Replacing the long-range repulsion in 2-vinylnaphthalene by a short-range lower bound

The molecule is C₁₂H₁₀, with the SMILES C=Cc1ccc2ccccc2c1. Its 12 carbons, numbered in that order, have one π orbital each, and the 13 bonds are 1–2–…–12, 3–12 and 6–11. The Hamiltonian is H = −Σ tᵢⱼhᵢⱼ + U Σ nᵢ↑nᵢ↓ + Σ Vᵢⱼ(nᵢ − 1)(nⱼ − 1), where hᵢⱼ = Σσ (c†ᵢσ cⱼσ + h.c.) hops along a bond. The hopping tᵢⱼ is 2.6 eV on 1–2, 2.2 eV on 2–3, and 2.4 eV on the other bonds, with U = 11.13 eV. The geometry is idealized as flat, with bonds of 1.4 Å, regular rings, radial bonds from the rings and 120° angles in the chains; 1–2–3–12 is trans. The last sum has each pair of atoms once. At r Å apart, Vᵢⱼ is the Mataga–Nishimoto form U/(1 + Ur/14.4) rounded to 0.01 eV, which at the shortest distances gives 5.35 eV at 1.40 Å, 3.87 eV at 2.425 Å and 3.52 eV at 2.80 Å.

E₀ is the lowest energy of this finite Pariser–Parr–Pople model with 12 π electrons. How much of the repulsion can a short-range model keep, while staying below it as an operator?

Bounds are rounded outwards (lower ones down, upper ones up), and the uniform repulsion W is rounded down. Errors come from the printed numbers.

Up to one-body terms the repulsion is ½Σᵢⱼ Vᵢⱼnᵢnⱼ, with Vᵢᵢ = U. Some of its rows are:
atom 1: 11.13, 5.35, 3.87, 3.52, 2.62, 2.27, 1.87, 1.65, 1.68, 1.95, 2.34, 2.88
atom 2: 5.35, 11.13, 5.35, 3.87, 2.88, 2.62, 2.09, 1.87, 1.95, 2.34, 2.88, 3.87
atom 3: 3.87, 5.35, 11.13, 5.35, 3.87, 3.52, 2.62, 2.27, 2.34, 2.88, 3.87, 5.35
atom 4: 3.52, 3.87, 5.35, 11.13, 5.35, 3.87, 2.88, 2.34, 2.27, 2.62, 3.52, 3.87
atom 5: 2.62, 2.88, 3.87, 5.35, 11.13, 5.35, 3.87, 2.88, 2.62, 2.88, 3.87, 3.52
atom 6: 2.27, 2.62, 3.52, 3.87, 5.35, 11.13, 5.35, 3.87, 3.52, 3.87, 5.35, 3.87

Put xᵢ = nᵢ − 1, so that Σxᵢ = 0; all eigenvalues below are on such neutral vectors. If V − W is positive semidefinite on them, dropping ½x·(V − W)x can only lower the energy. This is Onsager's argument, and it leaves the repulsion W and a one-body potential. The simpler model's ground state, tried in the full H, also gives an upper bound. A uniform on-site W can be as large as V's least eigenvalue, 4.465 eV, whose charge pattern is (0.06, −0.12, 0.32, −0.26, 0.28, −0.48, 0.25, −0.19, 0.20, −0.24, 0.48, −0.29). With W = 4.46 eV, the dropped term's mean in H's numerical ground state is spread over V's eigenvectors as follows.

eigenvalue v | ⟨x²⟩ along it | ½(v − 4.46)⟨x²⟩
4.465 | 0.6499 | 0.002
4.736 | 0.5609 | 0.077
5.124 | 0.4896 | 0.163
5.220 | 0.4782 | 0.182
5.599 | 0.4357 | 0.248
5.797 | 0.4515 | 0.302
7.412 | 0.2502 | 0.369
7.705 | 0.2214 | 0.359
10.143 | 0.1649 | 0.469
10.981 | 0.1208 | 0.394
16.774 | 0.0575 | 0.354

A small semidefinite program then chooses, for each of three ranges, a W that is positive semidefinite on neutral vectors and makes that mean nearly least, and V − W ⪰ 0 is checked exactly after rounding. The longest-ranged W is not shown. The table has each entry where some W isn't 0.

atom or pair | V | W on-site | W up to one bond
1 | 11.13 | 5.69 | 7.95
2 | 11.13 | 5.26 | 6.96
3 | 11.13 | 3.16 | 5.58
4 | 11.13 | 4.84 | 6.30
5 | 11.13 | 4.97 | 6.70
6 | 11.13 | 3.99 | 5.69
7 | 11.13 | 4.99 | 5.74
8 | 11.13 | 4.74 | 7.05
9 | 11.13 | 4.21 | 6.68
10 | 11.13 | 5.62 | 5.63
11 | 11.13 | 3.23 | 6.13
12 | 11.13 | 6.15 | 6.00
1–2 | 5.35 | 0 | 1.89
2–3 | 5.35 | 0 | 0.76
3–4 | 5.35 | 0 | 0.58
3–12 | 5.35 | 0 | 0.57
4–5 | 5.35 | 0 | 1.16
5–6 | 5.35 | 0 | 0.74
6–7 | 5.35 | 0 | 0.49
6–11 | 5.35 | 0 | 0.81
7–8 | 5.35 | 0 | 1.00
8–9 | 5.35 | 0 | 1.36
9–10 | 5.35 | 0 | 0.78
10–11 | 5.35 | 0 | 0.65
11–12 | 5.35 | 0 | 0.86

Each interacting model's energy is certified by Barta's inequality in Lieb's cone of spin-reflection-positive states, in about 5.0 s. The best determinant found, which breaks spin symmetry with |n↑ − n↓| up to 0.56, gives −21.118 eV, which is 2.859 eV above the last row's upper bound. Errors are measured from that bound, as shares of this correlation energy.

W | largest eigenvalue of V − W | dropped term's mean in H's state | Σ⟨nᵢ↑nᵢ↓⟩ in the simpler model | E₀ ≥ | E₀ ≤ | lower bound's error
none (Hartree) | 16.77 | 11.572 | 3.00 | −38.879 | −20.702 | 521%
uniform on-site | 12.31 | 2.919 | 2.21 | −27.248 | −23.571 | 114%
on-site | 12.05 | 2.498 | 2.16 | −26.776 | −23.627 | 98%
up to one bond | 8.47 | 1.020 | 2.04 | −25.065 | −23.901 | 38%
up to two bonds | 6.30 | 0.481 | 1.99 | −24.480 | −23.953 | 18%
all of V | 0.00 | 0.000 | 1.94 | −23.978 | −23.977 | –

Cutting V off in the fluctuations x, while keeping the one-body potential, isn't safe. Taking U alone or U and the bonds' Vᵢⱼ as W leaves least eigenvalues of −6.67 and −8.75 eV in V − W, and gives energies of about −16.263 and −24.960 eV, the first of which is above E₀.